The ground-state spin of Cr₈Fe as a ring of 9

Sites 1…8 are Cr³⁺ (s = 3/2); site 9 is Fe²⁺ (s = 2). H = Σ J Sᵢ·Sⱼ over 9 bonds (model values, cm⁻¹):
J = 12 on 1–2, 2–3, 3–4, 4–5, 5–6, 6–7, 7–8
J = 6 on 1–9, 8–9
Without diagonalizing, which total spin from 0 to 14 has the least energy E(S)? M is the total Sᶻ.

Bounds are rounded outwards (lower ones down, upper ones up). Differences and the percentage come from the printed bounds.

Lieb–Mattis fails on the loop 1–2–3–4–5–6–7–8–9–1, with its 9 antiferromagnetic bonds. A best collinear state turns 2, 4, 6, 8 down and frustrates 1–9, for an energy −225 + 2×18 = −189 and |M| = 2.

S(A) sums the spins on the sites A, and a ⊗ b → c gives the sizes of two spins and of their sum. In a coupled state Sᵢ acts as gᵢS(A) (projection theorem), with g = 1 at first. Joining A to B adds the energy K times the product S(A)·S(B), where K = Σ J gᵢgⱼ over the bonds between them:
  Align S(1,3) to 3: g = 1/2.
  Align S(6,8) to 3: g = 1/2.
  S(1,3) with S₂, 3 ⊗ 3/2 → 3/2: product (3.75 − 12 − 3.75)/2 = −6, K = 2×12×(1/2) = 12, energy −72; g scales by (12 − 6)/3.75 = 8/5 and −3/5.
  S(6,8) with S₇, 3 ⊗ 3/2 → 3/2: product (3.75 − 12 − 3.75)/2 = −6, K = 2×12×(1/2) = 12, energy −72; g scales by (12 − 6)/3.75 = 8/5 and −3/5.
  S₄ with S(6,7,8), 3/2 ⊗ 3/2 → 3: product (12 − 3.75 − 3.75)/2 = 2.25, K = 0, energy 0; g scales by 1/2 and 1/2.
  S(4,6,7,8) with S₅, 3 ⊗ 3/2 → 3/2: product (3.75 − 12 − 3.75)/2 = −6, K = 12×(1/2) + 12×(2/5) = 10.8, energy −64.8; g scales by (12 − 6)/3.75 = 8/5 and −3/5.
  S(1,2,3) with S(4…8), 3/2 ⊗ 3/2 → 1: product (2 − 3.75 − 3.75)/2 = −2.75, K = 12×(4/5)×(4/5) = 7.68, energy −21.12; g scales by 1/2 and 1/2.
  S(1…8) with S₉, 1 ⊗ 2 → 1: product (2 − 2 − 6)/2 = −3, K = 6×(2/5) + 6×(8/25) = 4.32, energy −12.96.
So min E ≤ −2×72 − 64.8 − 21.12 − 12.96 = −242.88, with S = 1. A matrix-product state certifies E(0) ≤ −273.47. Any sector with a lower bound above that is out.

Split H − 24M into solvable pieces, whose minima add up to a lower bound. M′ is a piece's own M:
  12 S₁·S₂ − 12M′ is least at 3/2 ⊗ 3/2 → 0: 12×(−3.75) − 12×0 = −45; likewise S₇·S₈
  6 S₁·S₉ − 12M′ is least at 3/2 ⊗ 2 → 3/2: 6×(−3) − 12×(3/2) = −36; likewise S₈·S₉
  12 S₂·S₃ − 12M′ is least at 3/2 ⊗ 3/2 → 0: 12×(−3.75) − 12×0 = −45; likewise S₆·S₇
  12 S₃·S₄ − 12M′ is least at 3/2 ⊗ 3/2 → 0: 12×(−3.75) − 12×0 = −45; likewise S₅·S₆
  12 S₄·S₅ − 12M′ is least at 3/2 ⊗ 3/2 → 0: 12×(−3.75) − 12×0 = −45
The pieces' fields total 2×12 = 24 on every site. The sum is −2×45 − 2×36 − 2×45 − 2×45 − 45 = −387, so at M = S, E(S) ≥ −387 + 24S. That reaches −273.47 at S ≈ 4.73, and excludes S ≥ 5.

A moment bound minimizes ⟨H⟩ requiring only ⟨O†O⟩ ≥ 0 for spin polynomials O of a given degree (at degree 3, scalars and vectors on connected sites), and that S² acts as S(S+1) in the moments used. Optimality adds two facts about a sector's lowest state: ⟨[H, Sᵢ·Sⱼ×Sₖ]⟩ = 0, and ⟨[O, [H, O]]⟩ ≥ 0 for O = Σ c Sᵢ·Sⱼ. Certified bounds on E(S) (costs are for S = 0), with a dash where one wasn't run:
S | multiplets | degree 1 (20 moments, <0.1 s) ≥ | degree 2 (366, 0.4 s) ≥ | + optimality (366, 0.7 s) ≥ | + degree 3 (802, 2 s) ≥ | trial ≤
0 | 1400 | −348.75 | −276.04 | −275.70 | −274.12 | −273.47
1 | 3905 | −347.71 | −275.42 | −274.92 | −273.52 | −272.27
2 | 5620 | −339.44 | −267.76 | – | – | –
3 | 6300 | −327.01 | −255.31 | – | – | –
4 | 6000 | −310.38 | −237.89 | – | – | –
The spins not listed are already excluded.

Degree 1 removes none; degree 2 removes S = 2, 3 and 4; optimality removes none; degree 3 removes none. E(0) is enclosed to 0.65 cm⁻¹ (0.24% of 273.47). The bounds don't decide between S = 0 and 1. The trial energy for S = 1 is 1.2 cm⁻¹ above that for 0, and E(1) is enclosed to 1.25. The collinear 2 is ruled out.

Uncertified, symmetrized ⟨Sᵢ·Sⱼ⟩ at S = 0 in the last relaxation (trial state in brackets), for one bond of each symmetry class: −2.68 (−2.67) on 1–2, −3.55 (−3.54) on 1–9, −2.93 (−2.94) on 2–3, −2.54 (−2.53) on 3–4, −2.98 (−2.98) on 4–5.